Ground-state bootstrap of a pair of double wells

On the whole of ℝ², with ħ = 1, H = ½(p_x² + p_y²) + V and
  V = −0.5(x² + y²) + 0.5(x⁴ + y⁴) + xy.
Bound the ground energy E₀ on both sides.

Bounds, including derived ones, are rounded outwards (lower ones down, upper ones up). Widths and growth factors come from the printed numbers, and keep two significant digits.

Expanded, V = 0.5x⁴ + 0.5y⁴ − 0.5x² + xy − 0.5y². The ground state is invariant under (x, y) → (−x, −y) and (x, y) → (y, x). The partial derivatives of V are
  V_x = 2x³ − x + y
  V_y = 2y³ + x − y
Stationarity, ⟨[H, O]⟩ = 0, gives
  O = xp_x: ⟨p_x²⟩ = 2⟨x⁴⟩ − ⟨x²⟩ + ⟨xy⟩
So E₀ = ⟨ε⟩, with ε = 1.5x⁴ + 1.5y⁴ − x² + 2xy − y².

Every state has ⟨O†O⟩ ≥ 0, and the ground state also has ⟨O†[H, O]⟩ ≥ 0, as O cannot lower its energy. For O = ∂_x + W, with a polynomial W, these are ⟨P⟩ ≥ 0 and ⟨N⟩ ≥ 0, where
  P = xV_x + W² − W_x, N = ½V_xx − 2WV_x + 0.5|∇W|², and likewise in the other variables.

From below:
  O = ∂_x + 0.9x + 0.6y: P₁ = 2x⁴ − 0.19x² + 2.08xy + 0.36y² − 0.9
  O = ∂_y + 0.6x + 0.9y: P₂ = 2y⁴ + 0.36x² + 2.08xy − 0.19y² − 0.9
  ε − 0.5P₁ − 0.5P₂ = 0.5x⁴ + 0.5y⁴ − 1.085x² − 0.08xy − 1.085y² + 0.9
This equals −0.4 + Σ vᵀGv, where the positive pivots of G's Gaussian elimination show that it is a sum of squares:
  v = (y², x², 1), G = [0.5, 0, −0.563; 0, 0.5, −0.563; −0.563, −0.563, 1.3], pivots ≈ 0.50, 0.50, 0.032
  v = (y, x), G = [0.041, −0.04; −0.04, 0.041], pivots ≈ 0.041, 0.0020
Hence E₀ ≥ −0.4.

From above:
  O = ∂_x + 2x + 0.3y: N₃ = −8x⁴ − 1.2x³y + 7x² − 3.4xy − 0.6y² + 1.545
  O = ∂_y + 0.3x + 2y: N₄ = −1.2xy³ − 8y⁴ − 0.6x² − 3.4xy + 7y² + 1.545
  −ε − 0.23N₃ − 0.23N₄ = 0.34x⁴ + 0.276x³y + 0.276xy³ + 0.34y⁴ − 0.472x² − 0.436xy − 0.472y² − 0.7107
This equals −1.24 + vᵀGv:
  v = (y², xy, x², 1), G = [0.34, 0.138, −0.08, −0.236; 0.138, 0.16, 0.138, −0.218; −0.08, 0.138, 0.34, −0.236; −0.236, −0.218, −0.236, 0.5293], pivots ≈ 0.34, 0.10, 0.042, 0.023
Hence E₀ ≤ 1.24.

Give weight 1 to x and y and weight 2 to each momentum. Both conditions, for all O up to a total weight, and stationarity, for products of two such O, form a semidefinite program in the moments. Its least and greatest ⟨H⟩ bound E₀, and its duals are checked exactly. The width between the bounds is relative to the zero-point energy, E₀ − min V ≈ 1.56.

constraints | free moments | lower | upper | width | seconds
⟨V⟩ with position moments only | 5 | −1.0001 | none | — | 0.02
weight 2, without ⟨O†[H, O]⟩ ≥ 0 | 5 | −0.22 | none | — | 0.03
weight 2 (8 operators) | 5 | −0.22 | 1.12 | 0.86 | 0.05
weight 3 (16 operators) | 10 | 0.537 | 0.74 | 0.13 | 0.08
weight 4 (30 operators) | 16 | 0.55644 | 0.574 | 0.011 | 0.1
weight 5 (50 operators) | 25 | 0.5566659 | 0.556742 | 4.9×10⁻⁵ | 0.3
weight 6 (80 operators) | 35 | 0.55666742 | 0.55666785 | 2.8×10⁻⁷ | 0.9

Trial states give E₀ ≤ 0.66 (Hartree product) and E₀ ≤ 0.55666745 (44 oscillator states a variable). The bootstrap's upper bound passes the first at weight 4.

With constraints left out at weight 5, each bound's distance from the opposite end of the best interval, [0.55666742, 0.55666745], grows by the factor in brackets:

restriction | lower | upper
momenta appear in no product | 0.530 (×17000) | 0.87 (×4200)
no product of two momenta | 0.55641 (×170) | 0.5628 (×82)
no O above weight 2 mixes variables | 0.5554 (×820) | 0.569 (×170)
⟨O†O⟩ only without momenta | 0.55617 (×320) | 0.5633 (×89)
⟨O†O⟩ only to weight 4 | 0.556647 (×13) | 0.5603 (×49)

The same constraints bound other means. The further columns are uncertified.

mean of | certified at weight 5 | a loose optimum at weight 2, without ⟨O†[H, O]⟩ ≥ 0 | Hartree product state
x² | [0.53282, 0.53287] | 1.041 | 0.45
xy | [−0.21981, −0.21974] | −0.70 | 0 within 10⁻⁴
x⁴ | [0.68727, 0.68736] | 1.085 | 0.52
p_x² | [0.62197, 0.62205] | 0.43 | 0.59

The loose optimum has ⟨x⁴⟩/⟨x²⟩² = 1.00, as if |x| took a single value, while the true ratio is in [2.420, 2.422]. The covariance of x and y is in [−0.21981, −0.21974], so they are anticorrelated. O = x − y − 0.07x³ + 0.06x²y − 0.06xy² + 0.07y³ has zero mean, ⟨O[H, O]⟩ ≤ 0.7224 and ⟨O²⟩ ≥ 1.1339, so E₁ − E₀ ≤ 0.638 (diagonalization gives 0.634).